Ground-state bootstrap of coupled anharmonic modes

On the whole of ℝ⁴, with ħ = 1, H = ½(p_x² + p_y² + p_z² + p_w²) + V and
  V = 0.5x⁴ + y² + y⁴ − z² + 0.5z⁴ + w⁴ − 0.25xyzw + 0.25yw − 0.1x²y².
Bound the ground energy E₀ on both sides.

Bounds, including derived ones, are rounded outwards (lower ones down, upper ones up). Widths, growth factors and percentages come from the printed numbers, and keep two significant digits.

The ground state is invariant under (y, w) → (−y, −w) and (x, z) → (−x, −z). The partial derivatives of V are
  V_x = 2x³ − 0.2xy² − 0.25yzw
  V_y = −0.2x²y − 0.25xzw + 4y³ + 2y + 0.25w
  V_z = −0.25xyw + 2z³ − 2z
  V_w = −0.25xyz + 4w³ + 0.25y
Stationarity, ⟨[H, O]⟩ = 0, gives
  O = xp_x: ⟨p_x²⟩ = 2⟨x⁴⟩ − 0.2⟨x²y²⟩ − 0.25⟨xyzw⟩
  O = yp_y: ⟨p_y²⟩ = −0.2⟨x²y²⟩ − 0.25⟨xyzw⟩ + 4⟨y⁴⟩ + 2⟨y²⟩ + 0.25⟨yw⟩
  O = zp_z: ⟨p_z²⟩ = −0.25⟨xyzw⟩ + 2⟨z⁴⟩ − 2⟨z²⟩
  O = wp_w: ⟨p_w²⟩ = −0.25⟨xyzw⟩ + 4⟨w⁴⟩ + 0.25⟨yw⟩
  O = xp_z − zp_x: −2⟨x³z⟩ − 0.25⟨x²yw⟩ + 0.2⟨xy²z⟩ + 2⟨xz³⟩ + 0.25⟨yz²w⟩ − 2⟨xz⟩ = 0
  O = yp_w − wp_y: 0.2⟨x²yw⟩ − 0.25⟨xy²z⟩ + 0.25⟨xzw²⟩ − 4⟨y³w⟩ + 4⟨yw³⟩ + 0.25⟨y²⟩ − 2⟨yw⟩ − 0.25⟨w²⟩ = 0
So E₀ = ⟨ε⟩, with ε = 1.5x⁴ − 0.3x²y² − 0.75xyzw + 3y⁴ + 1.5z⁴ + 3w⁴ + 2y² + 0.5yw − 2z².

Every state has ⟨O†O⟩ ≥ 0, and the ground state also has ⟨O†[H, O]⟩ ≥ 0, as O cannot lower its energy. For O = ∂_x + W, with a polynomial W, these are ⟨P⟩ ≥ 0 and ⟨N⟩ ≥ 0, where
  P = xV_x + W² − W_x, N = ½V_xx − 2WV_x + 0.5|∇W|², and likewise in the other variables.

From below:
  O = ∂_x + 0.9x: P₁ = 2x⁴ − 0.2x²y² − 0.25xyzw + 0.81x² − 0.9
  O = ∂_y + 1.7y + 0.1w: P₂ = −0.2x²y² − 0.25xyzw + 4y⁴ + 4.89y² + 0.59yw + 0.01w² − 1.7
  O = ∂_z + 0.4z: P₃ = −0.25xyzw + 2z⁴ − 1.84z² − 0.4
  O = ∂_w + 0.1y + 1.2w: P₄ = −0.25xyzw + 4w⁴ + 0.01y² + 0.49yw + 1.44w² − 1.2
  ε − 0.5P₁ − 0.5P₂ − 0.5P₃ − 0.5P₄ = 0.5x⁴ − 0.1x²y² − 0.25xyzw + y⁴ + 0.5z⁴ + w⁴ − 0.405x² − 0.45y² − 0.04yw − 1.08z² − 0.725w² + 2.1
This equals 1.14 + Σ vᵀGv, where the positive pivots of G's Gaussian elimination show that it is a sum of squares:
  v = (w², z², yw, y², x², 1), G = [1, 0, 0, −0.03, −0.085, −0.3625; 0, 0.5, 0, −0.05, 0, −0.54; 0, 0, 0.06, 0, 0, −0.02; −0.03, −0.05, 0, 1, −0.05, −0.225; −0.085, 0, 0, −0.05, 0.5, −0.2025; −0.3625, −0.54, −0.02, −0.225, −0.2025, 0.96], pivots ≈ 1.0, 0.50, 0.060, 0.99, 0.49, 0.028
  v = (yz, xw), G = [0.1, −0.125; −0.125, 0.17], pivots ≈ 0.10, 0.014
Hence E₀ ≥ 1.14.

From above:
  O = ∂_x + 2.2x: N₅ = −8.8x⁴ + 0.88x²y² + 1.1xyzw + 3x² − 0.1y² + 2.42
  O = ∂_y + 2.6y: N₆ = 1.04x²y² + 1.3xyzw − 20.8y⁴ − 0.1x² − 4.4y² − 1.3yw + 4.38
  O = ∂_z + 2.4z: N₇ = 1.2xyzw − 9.6z⁴ + 12.6z² + 1.88
  O = ∂_w + 2.7w: N₈ = 1.35xyzw − 21.6w⁴ − 1.35yw + 6w² + 3.645
  −ε − 0.23N₅ − 0.22N₆ − 0.16N₇ − 0.19N₈ = 0.524x⁴ − 0.1312x²y² − 0.2375xyzw + 1.576y⁴ + 0.036z⁴ + 1.104w⁴ − 0.668x² − 1.009y² + 0.0425yw − 0.016z² − 1.14w² − 2.51355
This equals −3.34 + Σ vᵀGv:
  v = (w², z², yw, y², x², 1), G = [1.104, 0, 0, −0.03, −0.055, −0.57; 0, 0.036, 0, −0.065, 0, −0.008; 0, 0, 0.06, 0, 0, 0.02125; −0.03, −0.065, 0, 1.576, −0.0656, −0.5045; −0.055, 0, 0, −0.0656, 0.524, −0.334; −0.57, −0.008, 0.02125, −0.5045, −0.334, 0.82645], pivots ≈ 1.1, 0.036, 0.060, 1.5, 0.52, 0.038
  v = (yz, xw), G = [0.13, −0.11875; −0.11875, 0.11], pivots ≈ 0.13, 0.0015
Hence E₀ ≤ 3.34.

Give weight 1 to x, y, z and w and weight 2 to each momentum. Both conditions, for all O up to a total weight, and stationarity, for products of two such O, form a semidefinite program in the moments. Its least and greatest ⟨H⟩ bound E₀, and its duals are checked exactly. The width between the bounds is relative to the zero-point energy, E₀ − min V ≈ 2.68.

constraints | free moments | lower | upper | width | seconds
⟨V⟩ with position moments only | 25 | −0.5001 | none | — | 0.06
weight 2, without ⟨O†[H, O]⟩ ≥ 0 | 23 | 1.18 | none | — | 0.07
weight 2 (19 operators) | 23 | 1.18 | 3.27 | 0.78 | 0.1
weight 3 (55 operators) | 79 | 2.164 | 2.37 | 0.077 | 0.8
weight 4 (140 operators) | 209 | 2.18335 | 2.200 | 0.0062 | 16

Trial states give E₀ ≤ 2.1849 (Hartree product) and E₀ ≤ 2.18352 (15 oscillator states a variable).

With constraints left out at weight 3, each bound's distance from the opposite end of the best interval, [2.18335, 2.18352], grows by the factor in brackets:

restriction | lower | upper
no O above weight 2 mixes variables | 2.04 (×7.4) | 2.42 (×1.3)
no O above weight 2 mixes three variables | 2.162 (×1.1) | 2.37 (×1.0)
⟨O†O⟩ only without momenta | 0.19 (×100) | 3.18 (×5.3)

The same constraints bound other means. The further columns are uncertified.

mean of | certified at weight 3 | a loose optimum at weight 2, without ⟨O†[H, O]⟩ ≥ 0 | Hartree product state
x² | [0.349, 0.374] | 0.53 | 0.37
y² | [0.2309, 0.2378] | 0.30 | 0.24
z² | [0.50, 0.76] | 1.13 | 0.60
w² | [0.275, 0.294] | 0.41 | 0.29
x²y² | [0.081, 0.100] | 0.16 | 0.086
z²w² | [0.13, 0.26] | 0.47 | 0.17
yw | [−0.0133, −0.0042] | −0.018 | 0 within 10⁻⁴
x⁴ | [0.357, 0.377] | 0.28 | 0.36
p_x² | [0.698, 0.730] | 0.47 | 0.70

The covariance of x² and y² is in [−0.008, 0.020], which leaves its sign open. The variance of x is at least 0.349, so the dipole sum rule makes its polarizability at least 4 × 0.349² ≥ 0.487. A Gaussian with variances 0.35, 0.23, 0.5 and 0.28 gives E₀ ≤ 2.2717, above the best upper bound by 3.3% of the zero-point energy.